The best shape of cluster for the depleted Kondo model on the square bilayer at n = 3/4

Spin-½ electrons move on an infinite two-dimensional lattice with sites A, B, C and D in each cell. Each site i of kind B or C also has a localized spin ½, labelled i′. Each cell's bonds, with the far end's cell offset in brackets, are of two types:
  α: A–C, B–D, C–A(1,0), D–B(1,0), C–A(0,1), D–B(0,1), C–A(1,1), D–B(1,1), with t = 1
  β (between the layers): A–B, C–D, with t = 0.7
Each site has five bonds.

  H = −Σ_bonds t T_ij + Σ_sites J_K S_i·S_i′,

with T_ij = Σ_σ (c†_iσ c_jσ + h.c.), n_i = n_i↑ + n_i↓ and S_i the spin at i. Here J_K = 0 on A and D; J_K = 4 on B and C. There are n = 3/4 electrons per site, or 3 per cell, and e is the ground-state energy per site.

Which of these clusters of five sites gives the highest lower bound on e? Sites are named by position, so B10 is site B of cell (1,0).
  (a) A00 B00 D00 A01 B01
  (b) A00 C00 D00 A01 A10
  (c) A00 C00 D00 B01 A11
  (d) A00 C00 D00 B01 B10
  (e) C00 D00 A01 C01 B11
  (f) C00 D00 A01 D01 B11
  (g) A00 B00 C00 D00 A01
  (h) C00 D00 A01 C01 A11
  (i) C00 D00 B01 D01 B11

Bounds are rounded outwards (lower ones down, upper ones up). Gaps come from the printed numbers.

Averaging a ground state over the lattice's symmetries keeps its energy and gives equivalent terms equal means. The equivalent sites are A ~ D and B ~ C. So if a cluster operator h has the same total coefficient, for each type of term, as one cell of H − μ Σ n_i, then 4e − 3μ = ⟨h⟩, which is at least the lowest level λ of h over all sectors of particle number and Sᶻ. Each bound has its own best μ, and a cluster's means refer to a mixture of the lowest states of h with the right density. A cell has eight α bonds and two β bonds, so with the sites numbered as listed, equal weights are:
cluster | bonds | shape | weight of a bond (α, β) | of a site (A, B)
(a) | α 23 35, β 12 45 | path | 4, 1 | 2/3, 1
(b) | α 12 24 25, β 23 | star | 8/3, 2 | 1/2, 2
(c) | α 12 25 34, β 23 | tree | 8/3, 2 | 2/3, 1
(d) | α 12 34 35, β 23 | tree | 8/3, 2 | 1, 2/3
(e) | α 13 25 34, β 12 | path | 8/3, 2 | 1, 2/3
(f) | α 13 25 45, β 12 | path | 8/3, 2 | 2/3, 1
(g) | α 13 24 35, β 12 34 | 4-ring, one dangling site | 8/3, 1 | 2/3, 1
(h) | α 13 15 34 45, β 12 | 4-ring, one dangling site | 2, 2 | 2/3, 1
(i) | α 23 25 34 45, β 12 | 4-ring, one dangling site | 2, 2 | 1, 2/3

Upper bounds come from trial states. Uncorrelated sites, filled at random so as to minimize just the on-site terms, have energy −1.5. A Fermi sea among frozen local spins (hardly any net spin) gives e ≤ −1.7642. Separate strips holding 3/5 of the bonds, in matrix-product states of bond dimension 120, give e ≤ −1.9279. A gap is the distance from a lower bound to −1.9279, relative to the energy −1.5 + 1.9279 = 0.4279 gained over the uncorrelated sites.

Each bound is at its best μ. N lists the particle numbers in one optimal mixture, with uncertified probabilities.
cluster | equal weights | optimized weights | gap | N | seconds
(a) | −3.5486 | −3.2923 | 319% | 3 (0.30), 4 (0.70) | 0.2
(b) | −2.6510 | −2.6510 | 169% | 2 (0.591), 3 (0.125), 4 (0.102), 5 (0.087), 6 (0.065), 7 (0.027), others (0.003) | 0.1
(c) | −3.3593 | −3.0980 | 273% | 2 (0.032), 3 (0.474), 4 (0.473), 5 (0.011), 6 (0.006), others (0.004) | 0.3
(d) | −3.4306 | −3.3168 | 325% | 3 (0.21), 4 (0.79) | 0.5
(e) | −3.4443 | −3.3220 | 326% | 3 (0.18), 4 (0.82) | 0.6
(f) | −3.3705 | −3.2501 | 309% | 3 (0.39), 4 (0.61) | 0.3
(g) | −3.3027 | −3.0843 | 270% | 3 (0.46), 4 (0.54) | 0.5
(h) | −2.8600 | −2.8266 | 210% | 3 (0.51), 4 (0.46), 5 (0.02), 6 (0.01) | 0.2
(i) | −3.0556 | −2.9479 | 238% | 3 (0.06), 4 (0.94) | 0.4

Cluster (b) is best either way. More bonds do not settle it: (g) has 5, against 4 in (b). Reweighting helps (c) most, by 0.2613.

The weights of (e), at μ = −1.79, round to
  h = −4.65 T_13 − 0.21 T_25 − 3.14 T_34 − 1.4 T_12 + 5.93 S_1·S_1′ + 1.95 S_4·S_4′ + 0.12 S_5·S_5′ + 0.31 n_2 + 3.27 n_3 + 2.38 n_1 + 1.05 n_4 + 0.15 n_5.
With 0, 1, 2, … electrons the lowest levels are about 0.00, −5.44, −7.79, −7.921, −7.917, −7.78, −7.32, −6.61, −3.13, 3.81, 14.32. The proved minimum gives e ≥ [−7.9213 − 1.79 × 3]/4 ≥ −3.3229. A separate certificate, not shown, has less rounded coefficients, and its own minimum over all particle numbers gives −3.3220.

The weights of (h), at μ = −0.06, round to
  h = −5.23(T_13 + T_15)/2 − 2.77(T_34 + T_45)/2 − 1.4 T_12 + 5.91 S_1·S_1′ + 2.09 S_4·S_4′ + 0.12 n_2 + 0.15 n_1 − 0.03 n_4.
The levels are about 0.00, −6.78, −9.91, −11.127, −11.127, −11.127, −11.125, −10.92, −9.65, −6.51, 0.48. The proved minimum gives e ≥ [−11.1271 − 0.06 × 3]/4 ≥ −2.8268. A separate certificate with less rounded coefficients gives −2.8266.

For (b) the weights, at μ = 0, round to
  h = −8(T_12 + T_24 + T_25)/3 − 1.4 T_23 + 8 S_2·S_2′.
The levels are about 0.00, −8.68, −10.604, −10.604, −10.604, −10.604, −10.604, −10.604, −10.604, −8.68, 0.00. The proved minimum gives e ≥ −10.6039/4 ≥ −2.6510.

The gap 0.7231 of (b) splits among the terms of H by the difference of their uncertified means:
term | coefficient per site | mean in the bound | in the best trial state | part of the gap
T_ij on α bonds | −2 | 0.9563 | 0.3279 | 1.257
T_ij on β bonds | −0.35 | 0.5021 | 0.4368 | 0.023
S_i·S_i′ on B and C | 2 | −0.2813 | −0.5596 | −0.557

Two shapes can share H, each adding its own λ. Pairing (b) with (a), (c), (d), (e), (f), (g), (h) or (i) gains nothing at this precision.

Result: −2.6510 ≤ e ≤ −1.9279, a gap of 169%. The lower bound comes from cluster (b), as worked above. The best mean-field energy found, −1.7642, is too high by 0.1637 to 0.8868.

With J_K set to zero, the optimized bounds become (a) −3.0184, (b) −2.4132, (c) −2.9107, (d) −2.9107, (e) −3.0219, (f) −3.0219, (g) −2.8855, (h) −2.3819 and (i) −2.3819, so now (h) and (i) tie for best.